Free energy of the spin-½ XXZ model on the ruby lattice at T = 4

The infinite ruby lattice has sites A to F in each cell (x,y). The bonds are A–B, A–C, A–D(−1,0), A–E(0,−1), B–C, B–D, B–F(0,−1), C–E, C–F(−1,0), D–E, D–F, E–F and their translates, where a bare letter means cell 0. Each site has Pauli matrices X, Y, Z, and H is the sum of XᵢXⱼ + YᵢYⱼ + (1/2) ZᵢZⱼ over bonds. Bound f = −T ln tr e^(−H/T) per site.

Bounds are rounded outwards (lower ones down, upper ones up). Gaps and their scale Δ come from the printed numbers, and Δ is rounded up.

Cover the lattice with copies of a tile of N sites. The product of their Gibbs states gives Nf ≤ −T ln tr e^(−H_tile/T) + ⟨cut bonds⟩ (Gibbs–Bogoliubov). For a lower bound, put bonds related by H's symmetries in one class, and divide each coupling in the tile by the share of its class that the tiles keep. H is then the mean of that tiling's symmetric images, and as f is concave in H, Nf is at least the scaled tile's free energy.

The tile 1 = A, 2 = B, 3 = C, 4 = D, 5 = E, 6 = F has the trace e^(2.12) + 2e^(1.81) + e^(1.75) + e^(1.68) + e^(1.57) + … ≈ 108.26, and the cut bonds average zero, so f ≤ −3.1230. Scaling 2–4, 3–5 by 3 makes the trace e^(4.24) + 2e^(4.02) + e^(3.92) + e^(2.57) + e^(2.42) + … ≈ 361.58, so f ≥ −3.9270.

These are the bounds from the most compact tiles found, with times that leave out that search.
N | bonds kept | f ≥ | f ≤ | time
6 | 8 of 12 | −3.9270 | −3.1230 | 0.03 s
12 | 18 of 24 | −3.6064 | −3.1697 | 2 s

Now order the sites by y, then x, then letter. Give each a shield, a few earlier sites, and let h be its bonds to earlier sites. By strong subadditivity, f is at least the mean over sites of ⟨h⟩ − T[S(site and shield) − S(shield)]. Each term alone is at least −T ln λmax(R), where R is e^(−h/T) traced over the site.
A has the earlier neighbours D(−1,0), E(0,−1), and R has eigenvalues 2.000, 2.371 (×2), 2.568. Its shield then grows by F(−1,0), F(0,−1), E(1,−1).
B has the earlier neighbours A, F(0,−1), and R has eigenvalues 2.000, 2.371 (×2), 2.568. Its shield then grows by F(−1,0), E(1,−1), F(1,−1).
C has the earlier neighbours B, A, F(−1,0), and R has eigenvalues 2.160 (×4), 2.636 (×2), 3.051 (×2). Its shield then grows by E(1,−1), F(1,−1).
D has the earlier neighbour B, and R = 2.160. Its shield then grows by C, E(1,−1), F(1,−1), E(2,−1).
E has the earlier neighbours D, C, and R has eigenvalues 2.000, 2.371 (×2), 2.568. Its shield then grows by F(1,−1), E(1,−1), F(−1,0).
F has the earlier neighbours E, D, and R has eigenvalues 2.000, 2.371 (×2), 2.568. Its shield then grows by F(1,−1), E(1,−1), E(2,−1).
So −(2/3) ln(2.568 × 2.568 × 3.051 × 2.160 × 2.568 × 2.568) gives f ≥ −3.78. The Markov entropy decomposition instead minimizes that mean over density matrices that agree wherever their images under H's symmetries overlap, with shields grown to k sites. Its gap to the best tiling's f ≤ −3.1697 is given relative to Δ = 0.561, the most that the best lower bound lets f lie below −T ln 2.
k | unknown averages | f ≥ | gap/Δ | time
1 | 21 | −3.4259 | 46% | 0.4 s
2 | 21 | −3.3981 | 41% | 0.4 s
3 | 88 | −3.3448 | 31% | 0.5 s
4 | 272 | −3.3346 | 29% | 1 s
5 | 1302 | −3.3329 | 29% | 6 s

These are some uncertified averages in the density matrices that attain those bounds.
average | k = 1 | k = 2 | k = 5
⟨XX⟩ on A, B | −0.218 | −0.212 | −0.200
⟨ZZ⟩ on A, B | −0.149 | −0.147 | −0.140
⟨XX⟩ on A, D(−1,0) | −0.315 | −0.314 | −0.268
⟨ZZ⟩ on A, D(−1,0) | −0.193 | −0.192 | −0.174
⟨XX⟩ on D(−1,0), E(0,−1) | 0.457 | 0.458 | 0.063
⟨XX⟩ on A, F(0,−1) | 0.344 | 0.146 | 0.083
⟨XX⟩ on B, F(−1,0) | 0.112 | 0.321 | 0.037

With translations as the only lattice symmetry, k = 3 gives −3.3647. For comparison, the high-temperature series −T ln 2 − (9/4)T⁻¹ − (7/24)T⁻² + (131/48)T⁻³ is no bound. It is set beside the bounds on f here.
T | k = 3 ≥ | tiles ≤ | series
16 | −11.233 | −11.195 | −11.231
8 | −5.831 | −5.753 | −5.826
4 | −3.345 | −3.169 | −3.311
2 | −2.460 | −2.067 | −2.243
1 | −2.354 | −1.670 | −0.506